Choosing moments to bound the energy of a cuboctahedron in the attractive Hubbard model

The 12 sites have one orbital each, and the 24 bonds are 1–2–3, 4–5, 6–7, 8–9–10, 11–12, 1–3, 1–4, 1–5, 2–6, 2–8, 3–9, 3–10, 4–6, 4–7, 5–10, 5–12, 6–8, 7–11, 7–12, 8–11, 9–11 and 10–12. The Hamiltonian is H = −t Σ hᵢⱼ + U Σ nᵢ↑nᵢ↓, where hᵢⱼ = Σσ (c†ᵢσ cⱼσ + h.c.) hops along a bond. Here t = 1 and U = −4, so energies are in units of t.

E₀ is the lowest energy of this finite lattice model with 13 electrons. Which of 10 families of constraints raise a lower bound on it most cheaply?

Bounds are rounded outwards (lower ones down, upper ones up, after a tiny safety margin that can shift even round values). Unless stated otherwise, gaps and percentages come from the printed numbers.

The one-electron levels are −4, −2 (three times), 0 (three times) and 2 (five times), so 13 free electrons leave an open shell, with five in the three orbitals at 0, at a total of −20.00. With the interaction, the best determinant found gives E₀ ≤ −34.201, and a Lanczos vector of spin 1/2 over 731,808 determinants gives E₀ ≤ −36.187. Their difference, 1.986, serves as the correlation energy.

A ground state chosen with total Sᶻ = ½ makes the matrix ⟨A†B⟩ positive semidefinite for A, B in any list of operators, and has ⟨A†(Σnᵢ − 13)⟩ = ⟨A†(Sᶻ − ½)⟩ = 0, so the least ⟨H⟩ under these conditions is a lower bound. The first list has 1, cᵢσ, nᵢ, nᵢ↑nᵢ↓, cᵢ↑cᵢ↓, the spins Sᵢ and their adjoints. Averaging over the 48 permutations of the sites that preserve H leaves 43 unknown moments, and the bound is −44.001, which up to rounding is the free value plus U for six pairs. No state has the optimal moments found. They make site 1 empty, single and double with probabilities p₀ = 0.417, p₁ = 0.083 and p₂ = 0.500, for which Cauchy–Schwarz limits √(⟨h₁₂⟩² + ⟨h₁₃⟩² + ⟨h₁₄⟩² + ⟨h₁₅⟩²) to √(8p₁)(√p₀ + √p₂) = 1.10, yet they have √(0.833² + 0.833² + 0.833² + 0.833²) = 1.67.

At site 1 the equations of motion are
  [c₁↑, H] = −c₂↑ − c₃↑ − c₄↑ − c₅↑ − 4n₁↓c₁↑,
  [n₁↓c₁↑, H] = −4n₁↓c₁↑ − (n₁↓c₂↑ − S⁻₁c₂↓ + c†₂↓c₁↑c₁↓) − (n₁↓c₃↑ − S⁻₁c₃↓ + c†₃↓c₁↑c₁↓) − (n₁↓c₄↑ − S⁻₁c₄↓ + c†₄↓c₁↑c₁↓) − (n₁↓c₅↑ − S⁻₁c₅↓ + c†₅↓c₁↑c₁↓).
They suggest some of these 10 candidates, each taken together with adjoints, spin-rotated images and i ↔ j:
- Hubbard operators: nᵢ↓cᵢ↑ on the 12 sites
- bond hops: c†ᵢσ cⱼσ′ on the 24 bonds
- spin-dressed electrons: Sᶻᵢcⱼ↑ + S⁻ᵢcⱼ↓ on the 24 bonds
- charge-dressed electrons: nᵢcⱼ↑ on the 24 bonds
- pair-dressed holes: c†ⱼ↓cᵢ↑cᵢ↓ on the 24 bonds
- assisted hops: Σσ (nᵢ,−σ − ½)c†ᵢσ cⱼσ on the 24 bonds
- distant charge dressings: nᵢcₖ↑ on the 36 pairs i, k two bonds apart
- distant pair dressings: c†ₖ↓cᵢ↑cᵢ↓ on the 36 pairs i, k two bonds apart
- three-site density matrices: ρ ⪰ 0 on the 56 connected triples
- stationarity conditions: ⟨[H, A†B]⟩ = 0, true of any eigenstate, for A and B of the form cᵢ↑ or nᵢ↓cᵢ↑

Each round tries every candidate left. The table gives the share of the remaining gap that it closes, and in brackets the moments that it adds. Of those that close at least 2% and a third of the round's largest share, the best per added moment is kept. A row ends when its family is kept. We stop after six rounds. Figures for sets whose bounds aren't printed use unrounded values.

candidate | round 1 | round 2 | round 3 | round 4 | round 5 | round 6
Hubbard operators | 76% (16)
bond hops | 58% (133) | 0% (131) | 3% (119) | 0.3% (116) | 0.3% (102) | 0.4% (102)
spin-dressed electrons | 39% (90) | 11% (105) | 9% (173) | 8% (242) | 5% (342) | 3% (425)
charge-dressed electrons | 0% (88) | 22% (102)
pair-dressed holes | 0% (83) | 5% (101) | 33% (162)
assisted hops | 28% (102) | 0% (96) | <0.1% (91) | <0.1% (85) | <0.1% (80) | 0.2% (80)
distant charge dressings | 0% (161) | 9% (177) | 17% (198) | 16% (285)
distant pair dressings | 0% (158) | 7% (186) | 12% (294) | 16% (375) | 32% (356)
three-site density matrices | 59% (246) | 1% (234) | 2% (198) | 1% (169) | 1% (163) | 0.3% (161)
stationarity conditions | 0% (8) | 0% (8) | 0% (8) | 0% (8) | 0% (8) | 0% (8)

round | added | moments | largest block | seconds for the kept set | E₀ ≥ | gap/correlation energy
1 | Hubbard operators | 59 | 8 | 0.05 | −38.076 | 95%
2 | charge-dressed electrons | 161 | 12 | 0.2 | −37.655 | 74%
3 | pair-dressed holes | 323 | 18 | 0.6 | −37.172 | 50%
4 | distant charge dressings | 608 | 30 | 2.8 | −37.017 | 42%
5 | distant pair dressings | 964 | 42 | 8.5 | −36.750 | 28%
6 | spin-dressed electrons | 1389 | 48 | 18 | −36.735 | 28%

The pair-dressed holes work together with the charge-dressed electrons: they raise the bound by 0.098 in round 2, but by 0.483 in round 3. Once the Hubbard operators are in, the gain from three-site density matrices falls from 4.599 to 0.025. Leaving one family out of the final set multiplies its gap by 5.7 (Hubbard operators), 2.0 (charge-dressed electrons), 1.58 (pair-dressed holes), 1.41 (distant charge dressings), 1.44 (distant pair dressings) and 1.03 (spin-dressed electrons).

Here are some uncertified moments of the optima found, beside the symmetry-averaged trial state's. Spin correlations are left out where the energy needn't fix them yet.

moment | round 1 | round 2 | round 6 | trial state
⟨n₁↑n₁↓⟩ | 0.419 | 0.410 | 0.401 | 0.383
⟨h₁₂⟩ | 0.748 | 0.749 | 0.728 | 0.742
⟨S₁·S₂⟩ | – | – | −0.037 | −0.038

The mean occupations per one-electron orbital, each rounded on its own, are:

level | round 1 | round 2 | round 6 | trial state
−4.000 | 1.988 | 1.963 | 1.942 | 1.944
−2.000 | 1.941 | 1.922 | 1.908 | 1.905
0.000 | 1.453 | 1.520 | 1.487 | 1.547
2.000 | 0.166 | 0.142 | 0.175 | 0.140

With the multipliers checked in interval arithmetic, the families kept give −36.735 ≤ E₀ ≤ −36.187. For other values of U, here is the bracket with the first list and Hubbard operators, and the share of it that one more family closes.

U | −8 | −2 | 1 | 2 | 4 | 8 | 16
E₀ ≤ | −56.351 | −27.542 | −16.632 | −13.528 | −8.098 | −0.152 | 10.276
E₀ ≥ | −59.281 | −28.425 | −16.981 | −14.434 | −10.145 | −3.521 | 6.718
bond hops | 0% | 0% | 0% | 0% | 0% | 0% | 0%
spin-dressed electrons | 8% | 12% | 41% | 46% | 49% | 49% | 50%
charge-dressed electrons | 24% | 20% | 12% | 12% | 11% | 7% | 9%
pair-dressed holes | 6% | 6% | 4% | 2% | 1% | 1% | 0.3%
assisted hops | 0% | 0% | 0% | 0% | 0% | 2% | 19%
distant charge dressings | 6% | 15% | 11% | 9% | 5% | 2% | 2%
distant pair dressings | 6% | 12% | 20% | 7% | 2% | 1% | 0.5%
three-site density matrices | 4% | 1% | 0.3% | 1% | 3% | 13% | 32%
stationarity conditions | 0% | 0% | 0% | 0% | 0% | 0% | 0%